The Neumann gap of a polyomino of 16 squares

· A · · B C D
· E F G H · ·
· I J K L · ·
· · M · · · ·
N O P · · · ·

With ∂ψ/∂n = 0 on the boundary of these 16 unit squares, the continuum −∇² has λ₁ = 0. Bound λ₂. Where does the comparison with a graph lose?

Bounds are rounded outwards (lower ones down, upper ones up). Widths come from the printed bounds.

Let m be the mean of ψ on a square. Over adjacent pairs, Σ(m − m′)² ≤ ∫|∇ψ|², and the variance within the squares is at most ∫|∇ψ|²/π². Adding the variances between and within them gives 1/λ₂ ≤ 1/a + 1/π², where a is the gap of the squares' graph Laplacian.

Dropping IJ, JK and KL leaves a tree. Join every pair of squares by its path. By Cauchy–Schwarz, 16/a is at most the largest total length of the paths through one link.

link | smaller side | sizes | each side's summed distances to it | total length
FG | BCDGHKL | 7, 9 | 13, 20 | 7×9 + 9×13 + 7×20 = 320
FJ | JMNOP | 5, 11 | 10, 25 | 5×11 + 11×10 + 5×25 = 290
GH | BCDHL | 5, 11 | 7, 30 | 5×11 + 11×7 + 5×30 = 282
JM | MNOP | 4, 12 | 6, 36 | 4×12 + 12×6 + 4×36 = 264
MP | NOP | 3, 13 | 3, 48 | 3×13 + 13×3 + 3×48 = 222
BH | BCD | 3, 13 | 3, 42 | 3×13 + 13×3 + 3×42 = 204
EF | AEI | 3, 13 | 2, 35 | 3×13 + 13×2 + 3×35 = 170
OP | NO | 2, 14 | 1, 61 | 2×14 + 14×1 + 2×61 = 164
BC | CD | 2, 14 | 1, 55 | 2×14 + 14×1 + 2×55 = 152
NO | N | 1, 15 | 0, 75 | 15 + 75 = 90
CD | D | 1, 15 | 0, 69 | 15 + 69 = 84
AE | A | 1, 15 | 0, 49 | 15 + 49 = 64
EI | I | 1, 15 | 0, 49 | 15 + 49 = 64
HL | L | 1, 15 | 0, 47 | 15 + 47 = 62
GK | K | 1, 15 | 0, 41 | 15 + 41 = 56

So a ≥ 1/20 and λ₂ ≥ 0.0497. The full Laplacian has the diagonal (1, 2, 2, 1, 3, 3, 3, 3, 2, 4, 3, 2, 2, 1, 2, 2). With 0.109 taken off it, the pivots are 0.891, 1.89, 1.36, 0.157, 1.77, 2.33, 2.46, 0.790, 1.15, 1.86, 1.15, −2.30, 1.70, 0.891, 0.769, 0.00048. Only L's is negative, so a > 0.109 and λ₂ ≥ 0.107. From above, try a bilinear ψ with these corner values:

  ·   1   1   · −12 −14 −17 −18
  ·   1   0  −2  −8 −12 −17 −18
  ·   2   1  −1  −5  −7   ·   ·
  ·   2   4   3  −4  −6   ·   ·
 21  19  13  11   ·   ·   ·   ·
 21  19  16  14   ·   ·   ·   ·

Summed from A to P, ∫|∇ψ|² = (4 + 112 + 106 + 6 + 12 + 30 + 178 + 154 + 24 + 88 + 228 + 30 + 448 + 24 + 144 + 78)/6 = 833/3, ∫ψ² = (22 + 4816 + 8152 + 11028 + 42 + 24 + 664 + 2380 + 192 + 154 + 222 + 1104 + 2386 + 14412 + 10170 + 6600)/36 = 15592/9 and ∫ψ = 0. Without its mean, ψ gives λ₂ ≤ 0.161. On triangles of diameter h, Crouzeix–Raviart elements with Liu's correction, and conforming linear ones, give these lower and upper bounds:

h | edges | lower | upper | width/upper | time
1 | 110 | 0.123 | 0.160 | 23% | 10 ms
1/2 | 412 | 0.132 | 0.147 | 10% | 20 ms
1/4 | 1592 | 0.1361 | 0.1417 | 4.0% | 50 ms
1/8 | 6256 | 0.1376 | 0.1399 | 1.6% | 0.4 s (also bounding λ₃ to λ₆)

Test each step on an accurate normalized trial state, of energy 0.1388 (uncertified). Its Σ(m − m′)² is 0.110, which is 79% of that energy. Its means carry 99.0% of the norm, and their Rayleigh quotient on the graph is 0.111, against a ≈ 0.109. The largest jumps in m are 0.15 at JM, 0.14 at MP, 0.094 at BH and 0.090 at JK.